The low levels of He₃H₅¹⁰⁺ as a centred pentagonal bipyramid

Nucleus 1 (charge 2) is at (0,0,0); nuclei 2–6 (charge 1) are at height z = 0, 2.5 from the z axis, at azimuths 0°, 72°, …, 288°; nucleus 7 (charge 2) is at (0,0,2); nucleus 8 (charge 2) is at (0,0,−2). They are held fixed. An electron in ℝ³, at distances r₁, …, r₈ from them, has H = −½Δ − 2/r₁ − 1/r₂ − … − 1/r₆ − 2/r₇ − 2/r₈ in atomic units. Which levels lie below −3.25125, and in what order?

Bounds are rounded outwards (lower ones down, upper ones up). Gaps come from the printed bounds.

The point group D₅h makes the sites within {2–6} and {7,8} equivalent. Its 8 symmetry sectors are named here by a function that belongs to each, about the centroid, (s) being the invariant one and φ the azimuth; (x,y), (xy), (xz) and (xyz) are 2-fold. The second level of (s) is called 2(s). One s orbital on each of the 8 sites spans 3×(s), (x,y), (z) and (xy), and the 24 p orbitals span 2×(s), 4×(x,y), 3×(z), 2×(xy), 2×(xz), (xyz) and (sin 5φ).

The table gives the distances Rᵢⱼ and, from their unrounded values, the potential of the other charges Zⱼ and ⟨H⟩ (rounded up) in each nucleus's own 1s orbital.
site | to 1 | to 2 | to 3 | to 4 | to 5 | to 6 | to 7 | to 8 | Σ Zⱼ/Rᵢⱼ | 1s energy
1 | 0 | 2.5 | 2.5 | 2.5 | 2.5 | 2.5 | 2 | 2 | 4.00 | −5.99
2 | 2.5 | 0 | 2.94 | 4.76 | 4.76 | 2.94 | 3.20 | 3.20 | 3.15 | −3.61
7 | 2 | 3.20 | 3.20 | 3.20 | 3.20 | 3.20 | 0 | 4 | 3.06 | −5.06

By Birman–Schwinger, the levels below −(2.55)²/2 are as many as the eigenvalues above 2.55 of Σ ZᵢPᵢₙ/n, where Zᵢ is site i's charge and Pᵢₙ projects on its shell n of Sturmians (hydrogen orbitals with exponent 2.55) in the inner product of −½Δ + 3.25125. Past shell N, replacing 1/n by 0 can only lower that count, and by 1/(N+1) only raise it. The larger count is finite once 11/(N+1) < 2.55, from N = 4 on. Interval arithmetic gives these numbers of levels in each sector, and of states in all:
N | (s) | (x,y) | (z) | (xy) | (xz) | others | states | time
2 | ≥0 | ≥0 | ≥0 | ≥0 | ≥0 | ≥0 | ≥0 | 6 ms
3 | ≥1 | ≥0 | ≥0 | ≥0 | ≥0 | ≥0 | ≥1 | 8 ms
4 | 1–7 | 0–4 | 1–5 | 0–3 | 0–2 | 0–1 | 2–32 | 30 ms
6 | 3–4 | 1–2 | 1–2 | 0–1 | 0–1 | 0 | 6–14 | 40 ms
8 | 3 | 1 | 2 | 1 | 1 | 0 | 11 | 0.1 s
So exactly 11 states, not counting spin, lie below −3.25125.

Moving the exponent from 2.55 until a count changes encloses each level E.
level | N=4 (0.1 s) | N=8 (0.2 s) | N=15 (2.9 s) | functions | last gap/(−E)
1(s) | [−7.36, −4.41] | [−6.13, −5.88] | [−6.041, −6.002] | 665 | 0.6%
2(s) | [−7.25, −2.82] | [−5.24, −4.63] | [−5.008, −4.912] | 665 | 2%
3(s) | [−4.88, −2.42] | [−3.98, −3.80] | [−3.908, −3.884] | 665 | 0.6%
1(x,y) | [−4.68, −2.95] | [−4.189, −4.157] | [−4.1809, −4.1782] | 1064 | 0.06%
1(z) | [−7.27, −3.32] | [−5.37, −4.91] | [−5.187, −5.115] | 585 | 1%
2(z) | [−4.69, −1.70] | [−3.75, −3.32] | [−3.608, −3.556] | 585 | 1%
1(xy) | [−4.55, −2.13] | [−3.54, −3.43] | [−3.5072, −3.4980] | 1055 | 0.3%
1(xz) | [−4.12, −1.92] | [−3.403, −3.351] | [−3.3929, −3.3907] | 920 | 0.06%
Of 24 pairs of levels in different sectors, these columns order 1, 21 and 24. N = 15 proves 1(s) < 1(z) < 2(s) < 1(x,y) < 3(s) < 2(z) < 1(xy) < 1(xz).

The first excitation, to 1(z), costs between 0.815 and 0.926.

With all lengths times 0.5, N = 15 gives 1(s) in [−9.944, −9.932], 1(z) in [−7.934, −7.912], 2(s) in [−6.458, −6.423], 1(x,y) in [−6.8578, −6.8555], 3(s) in [−5.849, −5.835], 2(z) in [−4.2146, −4.2088], 1(xy) in [−5.1407, −5.1357] and 1(xz) in [−4.9000, −4.8988]. So on the way 2(s) crosses 1(x,y), 2(z) crosses 1(xy) and 2(z) crosses 1(xz).